The ground-state spin of Fe₈ as a sulfide-bridged trigonal prism with both ends capped

All 8 sites are Fe²⁺ (s = 2). H = Σ J Sᵢ·Sⱼ over 15 bonds (model values, cm⁻¹):
J = 150 on 2–5, 3–6, 4–7
J = 100 on 1–2, 1–3, 1–4, 5–8, 6–8, 7–8
J = 50 on 2–3, 2–4, 3–4, 5–6, 5–7, 6–7
Without diagonalizing, which total spin from 0 to 16 has the least energy E(S)? M is the total Sᶻ.

Bounds are rounded outwards (lower ones down, upper ones up). Differences and the percentage come from the printed bounds.

Lieb–Mattis fails on the loop 1–2–3–1, with its 3 antiferromagnetic bonds. A best collinear state turns 2, 3, 4, 8 down and frustrates 2–3, 2–4, 3–4, 5–6, 5–7, 6–7, for an energy −5400 + 2×1200 = −3000 and |M| = 0.

S(A) sums the spins on the sites A, and a ⊗ b → c gives the sizes of two spins and of their sum. In a coupled state Sᵢ acts as gᵢS(A) (projection theorem), with g = 1 at first. Joining A to B adds the energy K times the product S(A)·S(B), where K = Σ J gᵢgⱼ over the bonds between them:
  Align S(1,6) to 4: g = 1/2.
  Align S(2,8) to 4: g = 1/2.
  S(1,6) with S₃, 4 ⊗ 2 → 2: product (6 − 20 − 6)/2 = −10, K = 100×(1/2) + 150×(1/2) = 125, energy −1250; g scales by (20 − 10)/6 = 5/3 and −2/3.
  S₄ with S₇, 2 ⊗ 2 → 0: product (0 − 6 − 6)/2 = −6, K = 150, energy −900.
  S(1,3,6) with S₅, 2 ⊗ 2 → 4: product (20 − 6 − 6)/2 = 4, K = 50×(5/6) = 125/3, energy 500/3; g scales by 1/2 and 1/2.
  S(1,3,5,6) with S(2,8), 4 ⊗ 4 → 0: product (0 − 20 − 20)/2 = −20, K = 2×100×(5/12)×(1/2) + 50×(−1/3)×(1/2) + 150×(1/2)×(1/2) + 100×(1/2)×(1/2) = 575/6, energy −5750/3.
So min E ≤ −1250 − 900 + 500/3 − 5750/3 = −3900, with S = 0. A matrix-product state certifies E(0) ≤ −4226.2. Any sector with a lower bound above that is out.

Split H − 450M into solvable pieces, whose minima add up to a lower bound. M′ is a piece's own M:
  150 S₂·S₅ − 150M′ is least at 2 ⊗ 2 → 0: 150×(−6) − 150×0 = −900; likewise S₃·S₆ and S₄·S₇
  25 S(1,2,3)² − 150M′ is least at spin 2: 25×6 − 150×2 = −150; likewise S(1,2,4)², S(1,3,4)², S(5,6,8)², S(5,7,8)² and S(6,7,8)²
Bonds in several pieces get their full J: 2×50 = 100 on 1–2 (and bonds equivalent by symmetry). The pieces' fields total 3×150 = 450 on every site. Subtract the squares' s(s+1) terms, 2700. The sum is −3×900 − 6×150 − 2700 = −6300, so at M = S, E(S) ≥ −6300 + 450S. That reaches −4226.2 at S ≈ 4.61, and excludes S ≥ 5.

A moment bound minimizes ⟨H⟩ requiring only ⟨O†O⟩ ≥ 0 for spin polynomials O of a given degree (at degree 3, scalars and vectors on connected sites), and that S² acts as S(S+1) in the moments used. Optimality adds two facts about a sector's lowest state: ⟨[H, Sᵢ·Sⱼ×Sₖ]⟩ = 0, and ⟨[O, [H, O]]⟩ ≥ 0 for O = Σ c Sᵢ·Sⱼ. Certified bounds on E(S) (costs are for S = 0), with a dash where one wasn't run:
S | multiplets | degree 1 (6 moments, <0.1 s) ≥ | degree 2 (59, <0.1 s) ≥ | + optimality (59, <0.1 s) ≥ | + degree 3 (305, 1 s) ≥ | trial ≤
0 | 1085 | −4800.1 | −4279.0 | −4268.9 | −4230.4 | −4226.2
1 | 3080 | −4733.4 | −4209.7 | −4198.9 | −4162.9 | −4151.5
2 | 4600 | −4600.1 | −4071.0 | – | – | –
3 | 5460 | −4400.1 | −3862.5 | – | – | –
4 | 5620 | −4133.4 | – | – | – | –
The spins not listed are already excluded.

Degree 1 removes S = 4; degree 2 removes S = 1, 2 and 3. E(0) is enclosed to 4.2 cm⁻¹ (0.099% of 4226.2). So the ground state has S = 0, as the collinear state suggests. The lowest level of another spin lies between −4162.9 + 4226.2 = 63.3 and −4151.5 + 4230.4 = 78.9 cm⁻¹ higher.

Uncertified, symmetrized ⟨Sᵢ·Sⱼ⟩ at S = 0 in the last relaxation (trial state in brackets), for one bond of each symmetry class: −3.35 (−3.36) on 1–2, 0.83 (0.87) on 2–3, −5.49 (−5.50) on 2–5.